A moment bootstrap for the site-dependent Hubbard model on the dimerized chain at n = 1

Spin-½ electrons move on an infinite one-dimensional lattice with sites A and B in each cell. Each cell's bonds, with the far end's cell offset in brackets, are of two types:
  α (strong): A–B, with t = 1
  β (weak): B–A(1), with t = 0.5
Each site has two bonds.

  H = −Σ_bonds t T_ij + Σ_sites (U/2) q_i²,

with T_ij = Σ_σ (c†_iσ c_jσ + h.c.) and q_i = n_i − 1. Here U = 0 on A; U = 2 on B. There is n = 1 electron per site, and e is the ground-state energy per site. Which families of operators raise the lower bound on e most?

Bounds on e are rounded outwards (lower ones down, upper ones up). Gaps and percentages come from the rounded bounds.

For any operators O_a, the matrix ⟨O_a† O_b⟩ is positive semidefinite. The expectation values (moments) of a ground state averaged over the symmetries of H, particle–hole included, obey this. So the least energy of all symmetric moments that do, and that have the given density, is a lower bound, which a sum of squares certifies. Sites are named by position, so B1 is site B of cell 1. The equations of motion
  [c↑(A1), H] = −0.5 c↑(B0) − c↑(B1),
  [c↑(B0), H] = −c↑(A0) + 2(n↓(B0) − ½) c↑(B0) − 0.5 c↑(A1)
suggest which O to try.

Positive density matrices on single bonds, kept throughout, give e ≥ −1.270691. At that optimum the amplitudes g = ⟨c†_i↑ c_j↑⟩ around site A have Σg² = 2 × 0.49321² ≈ 0.487, above Pauli's limit ⟨n↑⟩(1 − ⟨n↑⟩) = 0.500 × 0.500 ≈ 0.250. Operators are taken from windows: those of radius 0 to 4, counted in bonds, around the sites B0 A1 hold 2, 4, 6, 8 and 10 sites. Taking as O every c_i and c†_i in the largest window gives −0.937051. That optimum has Σg² = 0.4035² + 0.2325² ≈ 0.217. The site is empty, spin up, spin down or doubly occupied with probabilities 0.1023, 0.3977, 0.3977 and 0.1023, for which Cauchy–Schwarz allows 0.3977(√0.1023 + √0.1023)² ≈ 0.163, so no state has these moments. Adding b_iσ = (2n_i,−σ − 1)c_iσ gives −0.847320. With windows of radius 0, 1, 2, 3 and 4 this bound is −1.270691, −0.895645, −0.857823, −0.849600 and −0.847320.

Upper bounds come from trial states. Uncorrelated sites, filled at random so as to minimize just the on-site terms, have energy 0. A Hartree–Fock state with no appreciable local spins and about equal densities on equivalent sites gives e ≤ −0.813544. Matrix-product states of bond dimension 16, 40 and 100 give e ≤ −0.842969, −0.843333 and −0.843334. A gap is the distance from a lower bound to −0.843334, relative to the energy 0.843334 gained over the uncorrelated sites.

Each round now tries every remaining family and keeps the best. One-site operators fill the window of radius 4, and the others that of radius 3, which has 7 bonds. Here a pair i, j is a bond; l is two bonds from i; S is the spin. Adjoints and all spin components are included. The 4-site ρ is the density matrix of the sites A0 B0 A1 B1. A ground state also has ⟨[H, O]⟩ = 0, which is tried for number-conserving O of low degree whose equation needs no new moments. Each entry is the rise of the rounded lower bound, in percent of the distance 0.003986 from −0.847320 to the upper bound, and 0 stands for anything under 0.05.
family | new moments at first | round 1 | round 2 | round 3 | round 4 | round 5
{n_i, n_i², S_i, c†_i c_j} | 113 | 0 | 0.9 | 0.8 | 0.8 | 0
{c_i c_i, c_i c_j} | 37 | 0 | 0 | 0 | 0 | 0
q_i c_j | 74 | 6.4 | 1.8 | 0.4 | 1.1 | 0.4
S_i c_j | 92 | 24.0 | 0.6 | 0.6 | 0.4 | 1.1
c†_i c_j c_j | 72 | 6.4 | 2.2 | 2.2 | kept | kept
S_i S_j | 31 | 0 | 0 | 0 | 0 | 0
q_i q_j | 13 | 0 | 0 | 0 | 0 | 0
S_i b_j | 92 | 0 | 1.0 | 0.8 | 0.4 | 0.2
c_i c_l | 22 | 0 | 0 | 0 | 0 | 0
q_i c_l | 70 | 20.8 | 3.5 | kept | kept | kept
S_i c_l | 90 | 51.1 | kept | kept | kept | kept
4-site ρ | 456 | 0 | 0 | 0 | 1.5 | kept
⟨[H, O]⟩ = 0 | 0 | 0 | 0.2 | 0.2 | 0.2 | 0.3
Once c†_i c_j c_j is in, the gain from 4-site ρ grows from 0% to 1.5%. Once S_i c_l is in, the gain from S_i b_j grows from 0% to 1.0%. Most of what S_i c_j offered in round 1 is also supplied by S_i c_l. Most of what q_i c_l offered in round 1 is also supplied by S_i c_l.

In the ladder each row adds to those above it. The last columns are some uncertified means at one optimum. Sums and limits use their unrounded values.
added | moments | largest matrix | seconds for this solve alone | lower bound | gap | q_i² on B | T_ij on α | T_ij on β | S_i·S_j on α | S_i·S_j on β | Σg² | its Cauchy–Schwarz limit
bonds only | 14 | 4 | <0.1 | −1.270691 | 51% | 0.418 | 1.973 | 1.973 | −0.437 | −0.437 | 0.487 | 0.243
c_i | 21 | 10 | <0.1 | −0.937051 | 11% | 0.205 | 1.614 | 0.930 | −0.597 | −0.413 | 0.217 | 0.163
b_i | 44 | 20 | <0.1 | −0.847320 | 0.47% | 0.374 | 1.791 | 0.554 | −0.423 | −0.154 | 0.220 | 0.239
S_i c_l | 134 | 32 | <0.1 | −0.845285 | 0.23% | 0.381 | 1.801 | 0.541 | −0.421 | −0.170 | 0.221 | 0.239
q_i c_l | 244 | 44 | <0.1 | −0.845147 | 0.21% | 0.382 | 1.802 | 0.540 | −0.420 | −0.173 | 0.221 | 0.240
c†_i c_j c_j | 388 | 58 | 0.1 | −0.845058 | 0.20% | 0.382 | 1.802 | 0.539 | −0.429 | −0.170 | 0.221 | 0.240
4-site ρ | 776 | 58 | 1 | −0.845000 | 0.20% | 0.382 | 1.802 | 0.539 | −0.404 | −0.038 | 0.221 | 0.242
S_i c_j | 963 | 72 | 1 | −0.844956 | 0.19% | 0.382 | 1.803 | 0.539 | −0.398 | −0.035 | 0.221 | 0.242
all the others at once | 1686 | 100 | 3 | −0.844866 | 0.18% | 0.383 | 1.804 | 0.537 | −0.399 | −0.034 | 0.221 | 0.242
A spin with two neighbours has Σ_j S_i·S_j ≥ −1. In the row 'c_i', site A holds a spin with probability 0.795, which allows −0.795, yet the sum is −1.009. The later rows respect this to 0.01 at that site.

From the bound −0.844956 after round 5, leaving out c_i costs 0.011960; b_i costs 0.001581; S_i c_l costs 0.000451; c†_i c_j c_j costs 0.000161; q_i c_l costs 0.000131; 4-site ρ costs 0.000087; S_i c_j costs 0.000044.

Result: −0.844866 ≤ e ≤ −0.843334, a gap of 0.18%. The best mean-field energy found, −0.813544, is too high by 0.029790 to 0.031322.